Choosing moments to bound the energy of isoxazole in the Hubbard model

The molecule is C₃H₃NO, with the SMILES c1cnoc1. Its five heavy atoms, numbered in that order, have one π orbital each, and the five bonds are 1–2–3–4–5 and 1–5. The Hamiltonian is H = −t Σ hᵢⱼ + Σ εᵢnᵢ + U Σ nᵢ↑nᵢ↓, where hᵢⱼ = Σσ (c†ᵢσ cⱼσ + h.c.) hops along a bond. Here t = 1 and U = 8, so energies are in units of t. The site energy εᵢ is −0.5 on nitrogen 3, −6 on oxygen 4, and 0 elsewhere.

E₀ is the lowest energy of this finite lattice model with six π electrons. Which of 11 families of constraints raise a lower bound on it most cheaply?

Bounds are rounded outwards (lower ones down, upper ones up), and in the table of candidates, shares between 1.5% and 2% are rounded down. Unless stated otherwise, gaps and percentages come from the printed numbers.

The Hückel levels are −6.339, −1.582, −0.812, 0.666 and 1.567, so six free electrons close a shell below a gap of 1.478, at a total of −17.47. With the interaction, the best determinant found, which breaks spin symmetry with |n↑ − n↓| up to 0.94, gives E₀ ≤ −5.585716, and a numerical eigenvector of spin 0 over 100 determinants gives E₀ ≤ −5.996531. Their difference, 0.410815, serves as the correlation energy.

A ground state makes the matrix ⟨A†B⟩ positive semidefinite for A, B in any list of operators, and has ⟨A†(Σnᵢ − 6)⟩ = 0, so the least ⟨H⟩ under these conditions is a lower bound. The first list has 1, cᵢσ, nᵢ, nᵢ↑nᵢ↓, cᵢ↑cᵢ↓, the spins Sᵢ and their adjoints. Averaging over spin rotations leaves 80 unknown moments, and the bound is −9.430874. No state has the optimal moments found. They make atom 1 empty, single and double with probabilities p₀ = 0.000, p₁ = 1.000 and p₂ = 0.000, for which Cauchy–Schwarz limits √(⟨h₁₂⟩² + ⟨h₁₅⟩²) to √(8p₁)(√p₀ + √p₂) = 0.00, yet they have √(1.021² + 1.700²) = 1.98.

At atom 1 the equations of motion are
  [c₁↑, H] = −c₂↑ − c₅↑ + 8n₁↓c₁↑,
  [n₁↓c₁↑, H] = 8n₁↓c₁↑ − (n₁↓c₂↑ − S⁻₁c₂↓ + c†₂↓c₁↑c₁↓) − (n₁↓c₅↑ − S⁻₁c₅↓ + c†₅↓c₁↑c₁↓).
They suggest some of these 11 candidates, each taken together with adjoints, spin-rotated images and i ↔ j:
- Hubbard operators: nᵢ↓cᵢ↑ on the 5 atoms
- bond hops: c†ᵢσ cⱼσ′ on the 5 bonds
- bond pairs: cᵢσ cⱼσ′ on the 5 bonds
- spin-dressed electrons: Sᶻᵢcⱼ↑ + S⁻ᵢcⱼ↓ on the 5 bonds
- charge-dressed electrons: nᵢcⱼ↑ on the 5 bonds
- pair-dressed holes: c†ⱼ↓cᵢ↑cᵢ↓ on the 5 bonds
- spin-dressed Hubbard operators: Sᶻᵢ(nⱼ↓ − ½)cⱼ↑ + S⁻ᵢ(nⱼ↑ − ½)cⱼ↓ on the 5 bonds
- distant spin dressings: Sᶻᵢcₖ↑ + S⁻ᵢcₖ↓ on the 5 pairs i, k two bonds apart
- distant pair dressings: c†ₖ↓cᵢ↑cᵢ↓ on the 5 pairs i, k two bonds apart
- two-site density matrices: ρ ⪰ 0 on the 5 bonds
- stationarity conditions: ⟨[H, A†B]⟩ = 0, true of any eigenstate, for A and B of the form cᵢ↑ or nᵢ↓cᵢ↑

Each round tries every candidate left. The table gives the share of the remaining gap that it closes, and in brackets the moments that it adds. Of those that close at least 2% and a third of the round's largest share, the best per added moment is kept. A row ends when its family is kept. We stop after six rounds. Figures for sets whose bounds aren't printed use unrounded values.

candidate | round 1 | round 2 | round 3 | round 4 | round 5 | round 6
Hubbard operators | 91% (30) | 76% (15)
bond hops | 90% (90) | 74% (80) | 22% (80) | 11% (80) | 0% (65) | 0% (45)
bond pairs | 75% (45) | 53% (35) | 11% (35) | 0% (35) | 0% (30) | 0% (30)
spin-dressed electrons | 0% (80) | 40% (65) | 71% (95) | 84% (115)
charge-dressed electrons | 77% (80) | 46% (65) | 28% (95) | 17% (165) | 30% (190) | 31% (200)
pair-dressed holes | 71% (70) | 28% (60) | 8% (90) | 17% (150) | 50% (185) | 43% (205)
spin-dressed Hubbard operators | 0% (100) | 19% (85) | 72% (95)
distant spin dressings | 0% (80) | 37% (80) | 24% (95) | 60% (165) | 74% (170)
distant pair dressings | 10% (70) | 20% (70) | 1% (90) | 6% (140) | 14% (155) | 32% (190)
two-site density matrices | 64% (15)
stationarity conditions | 0% (40) | 7% (34) | 5% (25) | 7% (25) | 1.6% (25) | 1% (25)

round | added | moments | largest block | seconds for the kept set | E₀ ≥ | gap/correlation energy
1 | two-site density matrices | 95 | 10 | 0.2 | −7.224588 | 299%
2 | Hubbard operators | 110 | 10 | 0.2 | −6.289743 | 71%
3 | spin-dressed Hubbard operators | 205 | 20 | 0.2 | −6.079043 | 20%
4 | spin-dressed electrons | 320 | 30 | 0.4 | −6.010144 | 3.3%
5 | distant spin dressings | 490 | 40 | 0.5 | −6.000061 | 0.86%
6 | pair-dressed holes | 695 | 50 | 1.1 | −5.998556 | 0.49%

The spin-dressed electrons work together with the two-site density matrices: they raise the bound by under 0.001 in round 1, but by 0.489 in round 2. Once the two-site density matrices are in, the gain from charge-dressed electrons falls from 2.635 to 0.569. Leaving one family out of the final set multiplies its gap by 1.71 (two-site density matrices), 141 (Hubbard operators), 6.1 (spin-dressed Hubbard operators), 9.9 (spin-dressed electrons), 3.4 (distant spin dressings) and 1.74 (pair-dressed holes).

Here are some uncertified moments of the optima found, beside the trial state's. Some spin correlations are left out.

moment | round 1 | round 2 | round 6 | trial state
⟨n₁⟩ | 1.012 | 1.024 | 1.009 | 1.008
⟨n₂⟩ | 1.007 | 1.024 | 1.004 | 1.003
⟨n₃⟩ | 1.057 | 1.028 | 1.034 | 1.034
⟨n₄⟩ | 1.887 | 1.909 | 1.932 | 1.933
⟨n₅⟩ | 1.036 | 1.016 | 1.022 | 1.022
⟨n₁↑n₁↓⟩ | 0.072 | 0.065 | 0.046 | 0.046
⟨n₂↑n₂↓⟩ | 0.070 | 0.066 | 0.044 | 0.043
⟨n₃↑n₃↓⟩ | 0.088 | 0.050 | 0.059 | 0.059
⟨n₄↑n₄↓⟩ | 0.888 | 0.909 | 0.933 | 0.933
⟨n₅↑n₅↓⟩ | 0.073 | 0.041 | 0.051 | 0.051
⟨h₁₂⟩ | 1.316 | 0.802 | 0.502 | 0.498
⟨h₁₅⟩ | 1.185 | 0.845 | 0.849 | 0.849
⟨h₂₃⟩ | 1.166 | 0.846 | 0.848 | 0.847
⟨h₃₄⟩ | 0.615 | 0.451 | 0.383 | 0.381
⟨h₄₅⟩ | 0.617 | 0.431 | 0.364 | 0.362
⟨S₁·S₂⟩ | – | – | −0.241 | −0.239
⟨S₁·S₅⟩ | – | – | −0.598 | −0.598
⟨S₂·S₃⟩ | – | – | −0.595 | −0.596
⟨S₃·S₄⟩ | – | – | −0.014 | −0.013
⟨S₄·S₅⟩ | – | – | −0.015 | −0.015

With the multipliers checked in interval arithmetic, the families kept give −5.998556 ≤ E₀ ≤ −5.996531.